18 strictly correlated electrons in a dome-shaped dot with a super-Gaussian core

In the continuous plane, 18 electrons have a density ρ that is the sum of a part ∝ exp(−r³), holding 6, and a part ∝ (1 − r²/36) for r < 6, holding 12. Pairs at distance d repel with w = 1/d. V is the least mean repulsion of any plan, a joint distribution of the 18 positions with density ρ.

Bounds on V and on integrals are rounded outwards (lower ones down, upper ones up), and percentages come from the printed numbers unless stated otherwise. The tangent's constant term is rounded down.

For a closed-form bound, project each position stereographically to a unit vector X in three dimensions, with r = 1.3 on the equator. Then 1/d = cc′/|X − X′| for c² = 2.6/(1.69 + r²). By its tangent in |X − X′|² near 1.45², 1/|X − X′| is at least 0.7064 + 0.328 X·X′. The pair sums are squares of Σc and ΣcX less self-terms, and a mean square is at least the squared mean. With ∫ρc ≥ 12.75, ∫ρc² ≤ 10.86 and |∫ρcX| ≥ 0.75, this gives V ≥ ½[0.7064(12.75² − 10.86) + 0.328(0.75² − 10.86)] ≥ 51.8.

Upper bounds. The mean number N(r) within r is 1, 2, … at r = 0.373, 0.538, 0.676, 0.810, 0.952, 1.12, 1.37, 1.78, 2.20, 2.57, 2.92, 3.25, 3.57, 3.90, 4.24, 4.62, 5.06. Cut ρ into 1800 thin annuli of equal weight, deal them into 100 equally likely configurations, optimize each one's angles and rotate it at random. Placing electrons at N(r) = t, 1 + t, 2 + t, … for 0 < t < 1 gives V ≤ 59.459, the zigzag t, 2 − t, 2 + t, 4 − t, 4 + t, … gives 59.331, and annealing the deal gives 59.282 (10 s).

Lower bounds. Suppose w ≥ g = u(r) + u(r′) + Σ_{l≤L} K_l(r, r′) cos lθ at all radii and mutual angles θ, where each kernel K_l is positive semidefinite. Summed over all pairs and self-pairs, its term is a sum of squared multipole moments, which average at least those of ρ (zero for l > 0). So V ≥ 17∫ρu + ½∬ρρK₀ − ½Σ∫ρK_l(r, r). A semidefinite program finds g in 20 radial splines, and interval arithmetic checks it everywhere, lowering it slightly where needed. Gaps to the best plan are relative to its repulsion:
L | unknowns | V ≥ | gap | time | g at r = r′ = 2.2
0 | 210 | 44.254 | 25% | 5 s | 0.227
1 | 420 | 54.665 | 7.8% | 6 s | 0.320 + 0.136 cos θ
2 | 630 | 57.825 | 2.5% | 7 s | 0.372 + 0.203 cos θ + 0.059 cos 2θ
3 | 840 | 58.862 | 0.71% | 8 s | 0.401 + 0.244 cos θ + 0.088 cos 2θ + 0.025 cos 3θ
4 | 1050 | 59.152 | 0.22% | 9 s | 0.415 + 0.265 cos θ + 0.105 cos 2θ + 0.036 cos 3θ + 0.009 cos 4θ
6 | 1470 | 59.236 | 0.078% | 12 s | 0.422 + 0.277 cos θ + 0.116 cos 2θ + 0.044 cos 3θ + 0.014 cos 4θ + 0.003 cos 5θ
8 | 1890 | 59.238 | 0.074% | 17 s | 0.422 + 0.277 cos θ + 0.115 cos 2θ + 0.044 cos 3θ + 0.014 cos 4θ + 0.003 cos 5θ + 0.001 cos 6θ
Terms of g under 0.0005 in size are left out.

So 59.238 ≤ V ≤ 59.282. What follows is uncertified. In the best plan, multipole fluctuations account for 5% of the unrounded gap (l = 0), 8% (l = 1), 5% (l = 2), 2% (l = 3), 3% (l = 4), 3% (l = 5) and 3% (l = 6). The rest is any other l, w − g on the plan's pairs, and discretization.

The bound's derivative approximates the Kantorovich potential v = δV/δρ; a trap −v would balance the repulsion. The last three columns are averages over the best plan, for an electron at r and for the count within r:
r | N(r) | ρ | v − v(5.6) | r² × outward force | distance to nearest neighbour | count's variance
0.17 | 0.21 | 2.3 | 9.48 | 0.04 | 0.70 | 0.2
0.29 | 0.61 | 2.3 | 9.25 | 0.19 | 0.71 | 0.2
0.6 | 2.44 | 1.9 | 8.22 | 1.47 | 0.71 | 0.4
0.86 | 4.37 | 1.3 | 7.10 | 3.21 | 0.76 | 0.5
1.2 | 6.36 | 0.58 | 5.75 | 5.14 | 0.89 | 0.3
1.8 | 8.06 | 0.20 | 4.04 | 7.21 | 1.3 | 0.2
2.5 | 9.80 | 0.18 | 2.79 | 9.09 | 1.7 | 0.3
3.2 | 11.86 | 0.15 | 1.90 | 11.47 | 2.2 | 0.5
3.8 | 13.70 | 0.13 | 1.29 | 13.37 | 2.6 | 1.0
4.4 | 15.44 | 0.098 | 0.785 | 14.86 | 2.8 | 0.3
5.3 | 17.42 | 0.047 | 0.174 | 16.54 | 3.1 | 0.4
5.6 | 17.80 | 0.027 | 0 | 16.99 | 3.1 | 0.2

How closely the rounded series for g follow w at r = r′ = 2.2 (rounded and not yet lowered, they can slightly exceed it):
θ | w | L = 1 | L = 2 | L = 4 | L = 8
15° | 1.741 | 0.451 | 0.619 | 0.792 | 0.828
30° | 0.878 | 0.438 | 0.577 | 0.692 | 0.709
45° | 0.594 | 0.416 | 0.516 | 0.568 | 0.571
60° | 0.455 | 0.388 | 0.444 | 0.455 | 0.455
75° | 0.373 | 0.355 | 0.373 | 0.372 | 0.373
90° | 0.321 | 0.320 | 0.313 | 0.319 | 0.320
105° | 0.286 | 0.285 | 0.268 | 0.285 | 0.286
120° | 0.262 | 0.252 | 0.241 | 0.262 | 0.263
150° | 0.235 | 0.202 | 0.226 | 0.234 | 0.234
180° | 0.227 | 0.184 | 0.228 | 0.228 | 0.228

Each program's dual is a relaxed pair distribution. In any plan 18 + 2⟨Σ_{i<j} cos lθ⟩ is a mean square, but these distributions need to keep it nonnegative only for l ≤ L:
l | L = 1 | L = 2 | L = 4 | L = 8 | plan
1 | 0.2 | 0.1 | 0.2 | 0.3 | 0.4
2 | −279 | 1.3 | 0.4 | 0.4 | 0.4
3 | 67 | −251 | 3 | 2.0 | 2.1
4 | 296 | 91 | 2.3 | 5 | 4
5 | −58 | 33 | −139 | 6 | 2.6
6 | −229 | 231 | 104 | 28 | 31